Rotational levels of ⁷Li¹²¹Sb up to J = 80

For the ³Σ⁻ state of ⁷Li¹²¹Sb, with electron spin ignored, let ρ = r/(2.644 Å) > 0 be the scaled bond length and z = 1 − 1/ρ. At rotational quantum number J, in cm⁻¹,

H_J = 0.3636(−d²/dρ² + J(J + 1)/ρ²) + V, V = 105200z² − 75000z³ − 126000z⁴ − 18000z⁵ + 1400000z⁶.

The constant B = 0.3636 belongs to the reduced mass 6.6312 u. V was fitted to CCSD(T)/def2-TZVPP energies from 2.23 to 3.29 Å (rms error 2 cm⁻¹ about its unrounded minimum) and made to keep a single well outside that range; the rounded numbers define H_J.

Bound the lowest eigenvalue E(J) for J ≤ 80, and the rotational constant B₀ = 0.3636⟨1/ρ²⟩ of the J = 0 state. All claims are about this model, not about experiment.

Bounds, including the coefficients of linear ones, the range of B₀'s percentage change and any figure marked "at least", are rounded outwards (lower ones down, upper ones up). Gaps and percentages come from the printed numbers.

By Sturm's theorem V ≥ 82360(z − 0.0003)² − 0.04 for all z < 1. The right side is Kratzer's potential, 82360/ρ² − 164670.6/ρ + 82310.55. Its 1/ρ² term joins the centrifugal one, leaving a Coulomb problem at any J. With g = 82360/0.3636 = 226512.651 and n = ½ + √(g + (J + ½)²),

E(J) ≥ 82360·0.9997²·(1 − g/n²) − 0.04.

At J = 0, n = 476.433715 and E ≥ 172.7; at J = 80, n = 483.193382 and E ≥ 2454.7. The curve 82000z², also under V and with its own g = 225522.552, gives a lower bound β on the next level when n is raised by 1.

Trial functions ρ^p exp(−bρ) have rational moments. For J = 0 take p = 536.5 and b = 535, so that (1073 − k)⟨zᵏ⁺¹⟩ = (3 − 2k)⟨zᵏ⟩ + k⟨zᵏ⁻¹⟩ and ⟨z⟩ = 0.00280, ⟨z²⟩ = 0.000935444, ⟨z³⟩ = 4.348×10⁻⁶, ⟨z⁴⟩ = 2.611×10⁻⁶, ⟨z⁵⟩ = 4.06×10⁻⁹ and ⟨z⁶⟩ = 1.22×10⁻⁸. The kinetic energy is 0.3636·535²/1072 = 97.0815 and ⟨V⟩ = 98.4087 − 0.3261 − 0.3289 − 0.0001 + 0.0171. The sum ε, rounded up below, is an upper bound, and with the variance σ² Temple's lower bound is ε − σ²/(β − ε).

J | Kratzer's bound | p | b | ε | σ² | β | Temple's bound
0 | 172.7 | 536.5 | 535 | 194.853 | 27.3 | 515.6 | 194.767
20 | 324.5 | 536.3 | 534 | 346.612 | 27.4 | 666.6 | 346.525
40 | 762.5 | 534.6 | 530 | 784.919 | 28.4 | 1102 | 784.828
60 | 1477.4 | 532.3 | 524 | 1502.434 | 29.6 | 1812.8 | 1502.338
80 | 2454.7 | 528.44 | 515 | 2487.085 | 31.5 | 2784.5 | 2486.978

At J = 80 the gap between the bounds, relative to the rotational energy 2292, is 1.4% with Kratzer's curve (200 ms) and 0.0047% with Temple's (70 ms, given β). Mixing in the powers ρ^(p−2) to ρ^(p+2) gives [2487.055707, 2487.055747], or 1.7×10⁻⁶% (4 ms, given β, p and b), and with ρ^(p−4) to ρ^(p+4) the gap is 4.4×10⁻⁸% (7 ms). Those nine functions give 194.828386 ≤ E(0) ≤ 194.828387, 346.587141 ≤ E(20) ≤ 346.587142, 784.893268 ≤ E(40) ≤ 784.893269, 1502.407090 ≤ E(60) ≤ 1502.407091 and 2487.055741 ≤ E(80) ≤ 2487.055742.

H_J is linear in λ = J(J + 1), so E is a minimum of linear functions and concave in λ. It lies above the chord from λ = 0 to 6480, and below the line given by the J = 0 trial function, whose ⟨1/ρ²⟩ is 1070²/(1073·1072). For all 81 values of J at once,

194.828 + 0.353738λ ≤ E(J) ≤ 194.853 + 0.361907λ.

At J = 40 (λ = 1640) this reads 774.95832 ≤ E ≤ 788.38048. The chord loses 9.9 there, against 22 for Kratzer's curve.

B₀ is the slope at λ = 0, so it lies between the slopes of the chords on either side. The operator is just as well defined for the unphysical λ = ±¼. Thirteen functions give E ≥ 194.737921938 at λ = −¼, E ≤ 194.828386899 at 0 and E ≥ 194.918851700 at ¼, so 0.36185920 ≤ B₀ ≤ 0.36185985. Zero-point motion thus changes the rotational constant of ⁷Li¹²¹Sb by −0.4788% to −0.4785%. Dunham's first-order estimate, with ω = 2√(0.3636·105200) and a₁ = −75000/105200 − 2, is B + 3B²(1 + a₁)/ω = 0.36186317, too high by at least 3.3×10⁻⁶.

Concavity also makes the rigid rotor E(0) + B₀λ an upper bound. Its certified excess, beside the usual centrifugal estimate (0.3636²/105200)λ², is:

J | excess | estimate
20 | [0.22210, 0.22239] | 0.221682
40 | [3.3842, 3.3853] | 3.38002
60 | [16.8259, 16.8284] | 16.83427
80 | [52.6202, 52.6245] | 52.769

At J = 80 the estimate is too high by at least 0.14.

Gaps and ratios use the printed bounds unless stated. Intermediate decimals and uncertified values are each rounded from full precision.